Ground-state phase diagram of the hard-core lattice gas on the triangular bilayer

The infinite triangular bilayer consists of the integer points (x, y, z) with z = 0 or 1, with metric R² = x² + xy + y² + z². Each site has an occupation n = 0 or 1, and H = Σ V nᵢnⱼ − Σ μ nᵢ, counting each pair once, with couplings labelled by symmetry class. No two particles may form a pair of class 1, 1′, 2 or 3.

class | R² | example | pairs per site
1 | 1 | (0,0,0) to (1,0,0), Δz = 0 | 3
1′ | 1 | (0,0,0) to (0,0,1), Δz = ±1 | 1/2
2 | 2 | (0,0,0) to (1,0,1) | 3
3 | 3 | (0,0,0) to (1,1,0) | 3
4 | 4 | (0,0,0) to (2,0,0), Δz = 0 | 3
5 | 5 | (0,0,0) to (2,0,1) | 3

Bound the ground-state energy per site, E₀, for all real V₄, V₅ and μ.

With spatial averages θ = ⟨n⟩ and P = ⟨nᵢnⱼ⟩, the energy per site is E = −μθ + 3V₄P₄ + 3V₅P₅. An inequality that holds in every state of a small cluster can be averaged over all the cluster's symmetry images. That makes it a linear constraint on these moments in any configuration, periodic or not. Below, a, b, c, … are the values on a cluster's sites, in order, and brackets give the classes of their pairs.

On the right triangle a (0,0,0), b (2,0,0), c (0,0,1) [ac excluded; ab in class 4; bc in 5], the integer N = a−b+c has ⟨N⟩ = θ and ⟨N²⟩ = 3θ − 2P₄ − 2P₅, so N(N−1) ≥ 0 gives L₁ = θ − P₄ − P₅ ≥ 0.
On the triangle a (0,0,0), b (0,2,0), c (2,0,1) [ab in 4; ac, bc in 5], (a+b−c)(a+b−c−1) ≥ 0 gives L₂ = θ + P₄ − 2P₅ ≥ 0.
On a (1,−1,0), b (0,0,0), c (1,0,0), d (2,0,0), e (0,1,0), f (1,1,0), g (0,0,1), k (1,0,1), l (2,0,1), m (0,1,1), o (1,1,1), add these lines, whose means follow the arrows:
  l − (b + c + d + e + f + g + k + m + o) → −8θ
  bd − gl → 0, in class 4
  dg − bl → 0, in class 5
  bo + dm + fg − el − 2al → 0, in a further class 4′, with R² = 4
Over 24 allowed states the least sum is −1, so L₃ = 1 − 8θ ≥ 0.
On a (1,−1,0), b (2,−1,0), c (0,0,0), d (1,0,0), e (2,0,0), f (0,1,0), g (1,1,0), k (2,1,0), l (0,2,0), m (1,2,0), o (1,0,1), p (2,0,1), r (0,1,1), s (1,1,1), add:
  3(a + m) − 2(b + c + d + e + f + g + k + l + o + p + r + s) → −18θ
  2(bf + bk + ce + cl + el + fk) − 3(ag + dm) → 6P₄
  3(br + cp + kr + lp) − 3(as + mo) → 6P₅
  2(bs + cs + er + fp + ko + lo) − 3(ap + ar + mp + mr) → 0, in class 4′
  2(bl + ck) − (ak + al + bm + cm) → 0, in a further class 6, with R² = 7
Over 56 allowed states the least sum is −2, so L₄ = 1 − 9θ + 3P₄ + 3P₅ ≥ 0.
On a (0,−1,0), b (1,−1,0), c (2,−1,0), d (−1,0,0), e (0,0,0), f (1,0,0), g (2,0,0), k (−1,1,0), l (0,1,0), m (1,1,0), o (−1,2,0), p (0,2,0), r (0,−1,1), s (2,−1,1), t (−1,0,1), u (0,0,1), v (1,0,1), w (2,0,1), β (0,1,1), γ (−1,2,1), ζ (0,2,1), add:
  r + s + t + w + γ + ζ − (b + e + f + k + l + m) → 0
  2(al + cl + df + eg + ep + fo) + ac + bk + bm + do + gp + km + rβ + sβ + tv + uw + uζ + vγ → 24P₄
  −(aβ + cβ + dv + ew + eζ + ft + fγ + gu + lr + ls + ov + pu) − 2(as + cr + dγ + gζ + ot + pw) → −24P₅
  bt + bw + kr + kζ + ms + mγ − (es + eγ + fr + fζ + lt + lw) → 0, in class 4′
Over 297 allowed states the least sum is −1, so L₅ = 1 + 24P₄ − 24P₅ ≥ 0.

These, with the obvious P₄ ≥ 0 and P₅ ≥ 0, enclose a polytope with 7 vertices. As E is linear, its least value at a vertex bounds E₀ from below.

vertex | k with Lₖ = 0 | θ | P₄ | P₅ | E
I | 1, 2 | 0 | 0 | 0 | 0
II | 1, 3 | 1/8 | 1/8 | 0 | (3V₄ − μ)/8
III | 1, 2, 3, 5 | 1/8 | 1/24 | 1/12 | (V₄ + 2V₅ − μ)/8
IV | 3, 4 | 1/8 | 1/24 | 0 | (V₄ − μ)/8
V | 3, 4, 5 | 1/8 | 0 | 1/24 | (V₅ − μ)/8
VI | 4 | 1/9 | 0 | 0 | −μ/9
VII | 2, 5 | 1/12 | 0 | 1/24 | (3V₅ − 2μ)/24

Periodic structures realize these:
I: the empty lattice.
II: particles only at (0,0,0), with periods (2,0,0), (0,2,0) (8-site cell).
III: particles only at (0,0,0), (0,2,1), with periods (2,0,0), (−2,4,0) (16-site cell).
IV: particles only at (0,0,0), (1,2,1), with periods (2,0,0), (−2,4,0) (16-site cell).
V: particles only where 2x − y + 4z ≡ 0 mod 8 (16-site cell).
VI: particles only at (0,0,0), (2,2,1), with periods (3,0,0), (0,3,0) (18-site cell).
VII: particles only at (0,0,0), (2,0,1), with periods (2,2,0), (−2,4,0) (24-site cell).

As all 7 are realized, the bound is always exact. A realized vertex is a ground state wherever no adjacent vertex (in brackets) is lower:
I: 3V₄ ≥ μ (II), V₄ + 2V₅ ≥ μ (III), μ ≤ 0 (VI), 3V₅ ≥ 2μ (VII).
II: μ ≥ 3V₄ (I), V₅ ≥ V₄ (III), V₄ ≤ 0 (IV).
III: μ ≥ V₄ + 2V₅ (I), V₄ ≥ V₅ (II), V₄ + V₅ ≤ 0 (V), μ ≥ 3V₄ + 3V₅ (VII).
IV: V₄ ≥ 0 (II), V₅ ≥ V₄ (V), μ ≥ 9V₄ (VI).
V: V₄ + V₅ ≥ 0 (III), V₄ ≥ V₅ (IV), μ ≥ 9V₅ (VI), μ ≥ 0 (VII).
VI: μ ≥ 0 (I), 9V₄ ≥ μ (IV), 9V₅ ≥ μ (V).
VII: 2μ ≥ 3V₅ (I), 3V₄ + 3V₅ ≥ μ (III), μ ≤ 0 (V).

The last table starts from the box in which each moment has its own range, and admits the Lₖ by cluster size. It counts the region's vertices and those that a structure realizes. The searches whose results were kept took 0.5 s, with candidate clusters and inequalities already listed.

inequalities | vertices | realized | relative volume
none | 8 | 1 | 3830
up to 3 sites | 5 | 1 | 532
up to 11 sites | 5 | 3 | 1.04
up to 14 sites | 7 | 6 | 1.02
up to 21 sites | 7 | 7 | 1.00